A parabolic quantum dot with Rashba coupling and an exchange field

An electron in the continuum plane has H = ½π² + ½r² + 0.25(σ_xπ_y − σ_yπ_x) + σ_z, with π = p, Pauli matrices σ and ħ = m = e = 1. Enclose E, the lowest level with J = L_z + σ_z/2 = 3/2.

Bounds, including intermediate ones, are rounded outwards (lower ones down, upper ones up). Relative gaps and percentages come from the printed numbers.

With n₊ and n₋ circular quanta, L_z = n₊ − n₋ and the energy is 1 + n₊ + n₋ + σ_z. The coupling raises n₊ while turning ↑ to ↓, with the squared element 0.0625(n₊ + 1), and raises n₋ while turning ↓ to ↑, with 0.0625(n₋ + 1). The sector is a chain with energies aᵢ and bonds bᵢ from i to i + 1:
i | n₊, n₋, spin | aᵢ | bᵢ²
0 | 1, 0, ↑ | 3 | 0.125
1 | 2, 0, ↓ | 2 | 0.0625
2 | 2, 1, ↑ | 5 | 0.1875
3 | 3, 1, ↓ | 4 | 0.125
4 | 3, 2, ↑ | 7 | 0.25
5 | 4, 2, ↓ | 6 | 0.1875
6 | 4, 3, ↑ | 9 | 0.3125

Read as a gauge field, the coupling costs 0.0625, and the diamagnetic inequality gives H ≥ 1 − 0.0625 − 1 = −0.0625.

Cutting the chain gives upper bounds. For lower bounds, Cauchy–Schwarz trades each bond b of the tail for shifts −w and −b²/w of its two sites. If the tail then stays above ε, there are at most as many levels below ε as negative pivots dᵢ = aᵢ − ε − bᵢ²/dᵢ₊₁.

Keep 3 sites, with w alternating between 0.09 and 0.032 from b₂ on. Site 3 becomes 4 − 0.032 − 0.1875/0.09 ≥ 1.88466, and site 4 becomes 7 − 0.09 − 0.125/0.032 ≥ 3.00375. Every two sites these rise by 1.3 and 0.047. At ε = 1.86893:
  d₂ = 3.13107 − 0.09 ≈ 3.0411
  d₁ = 0.13107 − 0.0625/3.0411 ≈ 0.110518
  d₀ = 1.13107 − 0.125/0.110518 ≈ 0.000033
With no negative pivots, E ≥ 1.86893. The plain cut at ε = 1.86947 has
  d₂ = 3.13053
  d₁ = 0.13053 − 0.0625/3.13053 ≈ 0.11056533
  d₀ = 1.13053 − 0.125/0.11056533 ≈ −0.000023
With one negative pivot, E ≤ 1.86947.

Keep 5 sites, with w alternating between 0.061 and 0.032 from b₄ on. Site 5 becomes 6 − 0.032 − 0.25/0.061 ≥ 1.869639344, and site 6 becomes 9 − 0.061 − 0.1875/0.032 ≥ 3.079625000. Every two sites these rise by 0.98 and 0.047. At ε = 1.868938928:
  d₄ = 5.131061072 − 0.061 ≈ 5.070061
  d₃ = 2.131061072 − 0.125/5.070061 ≈ 2.10640654
  d₂ = 3.131061072 − 0.1875/2.10640654 ≈ 3.042046916
  d₁ = 0.131061072 − 0.0625/3.042046916 ≈ 0.110515695244
  d₀ = 1.131061072 − 0.125/0.110515695244 ≈ 0.0000000067
With no negative pivots, E ≥ 1.868938928. The plain cut at ε = 1.868939005 has
  d₄ = 5.131060995
  d₃ = 2.131060995 − 0.125/5.131061 ≈ 2.106699562
  d₂ = 3.131060995 − 0.1875/2.106699562 ≈ 3.0420592202
  d₁ = 0.131060995 − 0.0625/3.0420592202 ≈ 0.110515701343
  d₀ = 1.131060995 − 0.125/0.110515701343 ≈ −0.0000000079
With one negative pivot, E ≤ 1.868939005.

In exact arithmetic, with gaps relative to the oscillator energy 1:
sites | first w | lower | upper | relative gap | seconds
1 | 1.2 | 1.7 | 3.1 | 1.4 | 0.03
2 | 0.032 | 1.858 | 1.888 | 0.030 | 0.04
3 | 0.09 | 1.86893 | 1.86947 | 5.4e-4 | 0.04
4 | 0.032 | 1.8689370 | 1.8689453 | 8.3e-6 | 0.04
5 | 0.061 | 1.868938928 | 1.868939005 | 7.7e-8 | 0.04

The eigenstate's weights on sites 0 to 4 are about 0.0884, 0.9052, 0.0061, 2.6e-4 and 1.3e-6 (uncertified). They give ⟨σ_z⟩ ≈ −0.811. Second-order perturbation theory from site 1 gives 2 − 0.125/1 − 0.0625/3 ≈ 1.8542, which is below the best lower bound by 1.5% of 1.

The lowest level at six values of J:
J | without the coupling | lower | upper
3/2 | 2 | 1.86893 | 1.86894
1/2 | 1 | 0.92134 | 0.92135
−1/2 | 0 | −0.02091 | −0.02090
−3/2 | 1 | 0.95847 | 0.95848
−5/2 | 2 | 1.93813 | 1.93814
−7/2 | 3 | 2.91805 | 2.91806
Of these, J = −1/2 is the lowest. Any other J has n₊ ≥ 2 or n₋ ≥ 4, so its quanta carry at least 2. Completing squares with a share 0.2 of that energy absorbs the coupling, and leaves at least 1 + 0.8·2 + min(1 − 0.0625/0.2, −1 − 0.0625/0.2) ≥ 1.287, so J = −1/2 is the ground state.